Order of two Bloch levels at k = (1/2, 1/2, 0) in a base-centred orthorhombic lattice with space group Cmcm

A particle in the infinite continuum has H = −∇² + V, with

V = −0.4 C₁ − 0.6 C₂ − 0.4 C₃
C₁ = cos x cos y
C₂ = cos x sin y sin z
C₃ = sin 2y sin z

The coordinates are the phases bᵢ·r of the conventional cell's reciprocal basis, so ∇² = ∂x² + 0.75∂y² + 1.25∂z², with energies in units of ħ²b₁²/2m. Reciprocal vectors G = (h, j, l) have integer entries with h + j even, and |G|² = h² + 0.75j² + 1.25l².

At Bloch vector k = (1/2, 1/2, 0), sector A is even under (x, y, z) → (−x, −y, z + π) and (x, y, −z + π). Sector B is even under (x, y, −z + π), and odd under (−x, −y, −z). Bound their lowest levels, E_A and E_B, and Δ = E_B − E_A.

Bounds are rounded outwards (lower ones down, upper ones up). Percentages, and bounds on Δ for this V, come from the printed numbers.

Term by term V ≥ −(0.4×1 + 0.6×1 + 0.4×1) = −1.4, and subdividing the cell proves V ≥ v = −1.12.

Sector A has symmetrized waves of kinetic energy 0.4375, 1.6875, 1.9375, …, of which 18 are needed.

function | kinetic energy t | mean square
f₁ = cos(x/2 + y/2) | 0.4375 | 1/2
f₂ = sin(x/2 + y/2) sin z | 1.6875 | 1/4
f₃ = cos(x/2 − 3y/2) | 1.9375 | 1/2
f₄ = cos(3x/2 − y/2) | 2.4375 | 1/2
f₅ = sin(x/2 − 3y/2) sin z | 3.1875 | 1/4
f₆ = sin(3x/2 − y/2) sin z | 3.6875 | 1/4
f₇ = cos(3x/2 + 3y/2) | 3.9375 | 1/2
f₈ = cos(x/2 + 5y/2) | 4.9375 | 1/2
f₉ = sin(3x/2 + 3y/2) sin z | 5.1875 | 1/4
f₁₀ = cos(x/2 + y/2) cos 2z | 5.4375 | 1/4
f₁₁ = sin(x/2 + 5y/2) sin z | 6.1875 | 1/4
f₁₂ = cos(3x/2 − 5y/2) | 6.9375 | 1/2
f₁₃ = cos(3x/2 − y/2) cos 2z | 7.4375 | 1/4
f₁₄ = sin(3x/2 − 5y/2) sin z | 8.1875 | 1/4
f₁₅ = cos(x/2 − 7y/2) | 9.4375 | 1/2
f₁₆ = cos(x/2 + 5y/2) cos 2z | 9.9375 | 1/4
f₁₇ = cos(3x/2 − 5y/2) cos 2z | 11.9375 | 1/4
f₁₈ = cos(x/2 − 7y/2) cos 2z | 14.4375 | 1/4

C₁f₁ = (1/4) f₁ + (1/4) f₃ + (1/4) f₄ + (1/4) f₇
C₂f₁ = (1/4) f₂ − (1/4) f₅ − (1/4) f₆ + (1/4) f₉
C₃f₁ = −(1/2) f₅ + (1/2) f₁₁
Vf₁ = −0.1 f₁ − 0.15 f₂ − 0.1 f₃ − 0.1 f₄ + 0.35 f₅ + 0.15 f₆ − 0.1 f₇ − 0.15 f₉ − 0.2 f₁₁
C₁f₅ = −(1/4) f₂ + (1/4) f₆ − (1/4) f₁₁ + (1/4) f₁₄
C₂f₅ = −(1/8) f₁ − (1/8) f₄ + (1/8) f₈ + (1/8) f₁₀ + (1/8) f₁₂ + (1/8) f₁₃ − (1/8) f₁₆ − (1/8) f₁₇
C₃f₅ = −(1/4) f₁ + (1/4) f₁₀ + (1/4) f₁₅ − (1/4) f₁₈
Vf₅ = 0.175 f₁ + 0.1 f₂ + 0.075 f₄ − 0.1 f₆ − 0.075 f₈ − 0.175 f₁₀ + 0.1 f₁₁ − 0.075 f₁₂ − 0.075 f₁₃ − 0.1 f₁₄ − 0.1 f₁₅ + 0.075 f₁₆ + 0.075 f₁₇ + 0.1 f₁₈

So f₁ has energy θ = 0.4375 − 0.1 = 0.3375, and squared couplings (after normalization) w₂ = 0.15²/2 = 0.01125, w₃ = 0.1² = 0.01, w₄ = 0.1² = 0.01, w₅ = 0.35²/2 = 0.06125, w₆ = 0.15²/2 = 0.01125, w₇ = 0.1² = 0.01, w₉ = 0.15²/2 = 0.01125 and w₁₁ = 0.2²/2 = 0.02. Orthogonal to f₁ and f₅, H ≥ t + v ≥ 1.6875 − 1.12 = 0.5675. So E = 0.231 is a lower bound if the Schur complement of H − E on f₁ and f₅ is nonnegative. Each other function lowers that by at most the product of its couplings over t + v − E, which leaves 1/2 × [[a, b], [b, c]], with
a = 0.1065 − 0.01125/0.3365 − 0.01/0.5865 − 0.01/1.0865 − 0.01125/2.3365 − 0.01/2.5865 − 0.01125/3.8365 − 0.02/4.8365 ≥ 0.031
c = 1.47825 − 0.005/0.3365 − 0.005625/1.0865 − 0.005/2.3365 − 0.005625/3.5865 − 0.0153125/4.0865 − 0.005/4.8365 − 0.005625/5.5865 − 0.0028125/6.0865 − 0.005/6.8365 − 0.01/8.0865 − 0.0028125/8.5865 − 0.0028125/10.5865 − 0.005/13.0865 ≥ 1.4453
|b| = |0.175 + 0.0075/0.3365 + 0.0075/1.0865 + 0.0075/2.3365 + 0.01/4.8365| ≤ 0.2095
As a > 0 and ac ≥ b², E_A ≥ 0.231. From above, f₁ + u f₅ has energy (0.3375 + 0.35 u + 1.59375 u²)/(1 + 0.5 u²), and u = −0.12 gives E_A ≤ 0.317.

Sector B starts at t = 0.4375, 1.6875, 1.9375, …, of which 15 are needed.

function | t | mean square
g₁ = sin(x/2 + y/2) | 0.4375 | 1/2
g₂ = cos(x/2 + y/2) sin z | 1.6875 | 1/4
g₃ = sin(x/2 − 3y/2) | 1.9375 | 1/2
g₄ = sin(3x/2 − y/2) | 2.4375 | 1/2
g₅ = cos(x/2 − 3y/2) sin z | 3.1875 | 1/4
g₆ = cos(3x/2 − y/2) sin z | 3.6875 | 1/4
g₇ = sin(3x/2 + 3y/2) | 3.9375 | 1/2
g₈ = sin(x/2 + 5y/2) | 4.9375 | 1/2
g₉ = cos(3x/2 + 3y/2) sin z | 5.1875 | 1/4
g₁₀ = sin(x/2 + y/2) cos 2z | 5.4375 | 1/4
g₁₁ = cos(x/2 + 5y/2) sin z | 6.1875 | 1/4
g₁₂ = sin(x/2 − 3y/2) cos 2z | 6.9375 | 1/4
g₁₃ = sin(3x/2 − y/2) cos 2z | 7.4375 | 1/4
g₁₄ = sin(3x/2 + 3y/2) cos 2z | 8.9375 | 1/4
g₁₅ = sin(x/2 + 5y/2) cos 2z | 9.9375 | 1/4

C₁g₁ = −(1/4) g₁ − (1/4) g₃ + (1/4) g₄ + (1/4) g₇
C₂g₁ = (1/4) g₂ − (1/4) g₅ + (1/4) g₆ − (1/4) g₉
C₃g₁ = (1/2) g₅ − (1/2) g₁₁
Vg₁ = 0.1 g₁ − 0.15 g₂ + 0.1 g₃ − 0.1 g₄ − 0.05 g₅ − 0.15 g₆ − 0.1 g₇ + 0.15 g₉ + 0.2 g₁₁
C₁g₂ = (1/4) g₂ + (1/4) g₅ + (1/4) g₆ + (1/4) g₉
C₂g₂ = (1/8) g₁ − (1/8) g₃ − (1/8) g₄ + (1/8) g₇ − (1/8) g₁₀ + (1/8) g₁₂ + (1/8) g₁₃ − (1/8) g₁₄
C₃g₂ = −(1/4) g₃ + (1/4) g₈ + (1/4) g₁₂ − (1/4) g₁₅
Vg₂ = −0.075 g₁ − 0.1 g₂ + 0.175 g₃ + 0.075 g₄ − 0.1 g₅ − 0.1 g₆ − 0.075 g₇ − 0.1 g₈ − 0.1 g₉ + 0.075 g₁₀ − 0.175 g₁₂ − 0.075 g₁₃ + 0.075 g₁₄ + 0.1 g₁₅

Here θ = 0.4375 + 0.1 = 0.5375, and w₂ = 0.15²/2 = 0.01125, w₃ = 0.1² = 0.01, w₄ = 0.1² = 0.01, w₅ = 0.05²/2 = 0.00125, w₆ = 0.15²/2 = 0.01125, w₇ = 0.1² = 0.01, w₉ = 0.15²/2 = 0.01125 and w₁₁ = 0.2²/2 = 0.02. Keeping g₁ and g₂, with E = 0.449 below 1.9375 − 1.12:
a = 0.0885 − 0.01/0.3685 − 0.01/0.8685 − 0.00125/1.6185 − 0.01125/2.1185 − 0.01/2.3685 − 0.01125/3.6185 − 0.02/4.6185 ≥ 0.0321
c = 0.56925 − 0.030625/0.3685 − 0.005625/0.8685 − 0.005/1.6185 − 0.005/2.1185 − 0.005625/2.3685 − 0.01/3.3685 − 0.005/3.6185 − 0.0028125/3.8685 − 0.0153125/5.3685 − 0.0028125/5.8685 − 0.0028125/7.3685 − 0.005/8.3685 ≥ 0.4624
|b| = |−0.075 − 0.0175/0.3685 + 0.0075/0.8685 − 0.0025/1.6185 − 0.0075/2.1185 − 0.0075/2.3685 + 0.0075/3.6185| ≤ 0.1201
As a > 0 and ac ≥ b², E_B ≥ 0.449. From above, g₁ + u g₂ has energy (0.5375 − 0.15 u + 0.79375 u²)/(1 + 0.5 u²), and u = 0.14 gives E_B ≤ 0.527.

So far 0.132 ≤ Δ ≤ 0.296, which already puts A lower. Now let P project on a sector's n functions of least kinetic energy, listed above or not. Ritz's upper bound ignores the rest. Schur's lower bound keeps the couplings to them, but lowers V to −1.12 among them. Aronszajn's lowers W = V + 1.12 ≥ 0 to WP(PWP)⁻¹PW, and also bounds the second level, which Temple's inequality needs.

sector | n | Ritz (upper) | Schur | Aronszajn | Temple | (upper − best lower)/splitting | time
A | 1 | 0.338 | 0.229 | 0.238 | −0.212 | 47% | 5 ms
A | 3 | 0.324 | 0.260 | 0.264 | 0.194 | 28% | 5 ms
A | 7 | 0.2886 | 0.2789 | 0.2792 | 0.2594 | 4.4% | 5 ms
A | 16 | 0.28088 | 0.28065 | 0.28066 | 0.27963 | 0.10% | 5 ms
A | 36 | 0.280694 | 0.280678 | 0.280678 | 0.280559 | 0.0074% | 9 ms
A | 80 | 0.28067986 | 0.28067985 | 0.28067985 | 0.28067973 | 4.7×10⁻⁶% | 18 ms
B | 1 | 0.54 | 0.41 | 0.41 | −0.37 | 60% | 4 ms
B | 3 | 0.516 | 0.486 | 0.487 | 0.419 | 13% | 4 ms
B | 7 | 0.5025 | 0.4940 | 0.4942 | 0.4637 | 3.9% | 5 ms
B | 16 | 0.49579 | 0.49566 | 0.49567 | 0.49466 | 0.056% | 5 ms
B | 36 | 0.4956827 | 0.4956794 | 0.4956794 | 0.4956307 | 0.0015% | 8 ms

Hence 0.21499954 ≤ Δ ≤ 0.21500285, and A is lower. Among all the levels at this k (uncertified), E_A is band 1 and E_B is band 2.

First-order perturbation theory gives Δ = 0.2. Second order gives 0.3375 − 0.01125/1.25 − 0.01/1.5 − 0.01/2 − 0.06125/2.75 − 0.01125/3.25 − 0.01/3.5 − 0.01125/4.75 − 0.02/5.75 ≈ 0.2824 for A, which is provably too high, by about 0.80% of |Δ|. For B it gives 0.5375 − 0.01125/1.25 − 0.01/1.5 − 0.01/2 − 0.00125/2.75 − 0.01125/3.25 − 0.01/3.5 − 0.01125/4.75 − 0.02/5.75 ≈ 0.5042, which is provably too high, by about 4.0% of |Δ|.

By Hellmann–Feynman, ⟨C⟩ is a level's slope in that term's amplitude. The means in the converged states are uncertified, and the last column is proved.

term | mean in f₁ | in state A | in g₁ | in state B | Δ without the term
C₁ | 1/4 | 0.32 | −1/4 | −0.15 | [0.0212, 0.0213]
C₂ | 0 | 0.08 | 0 | 0.06 | [0.199, 0.200]
C₃ | 0 | 0.09 | 0 | 0.04 | [0.195, 0.196]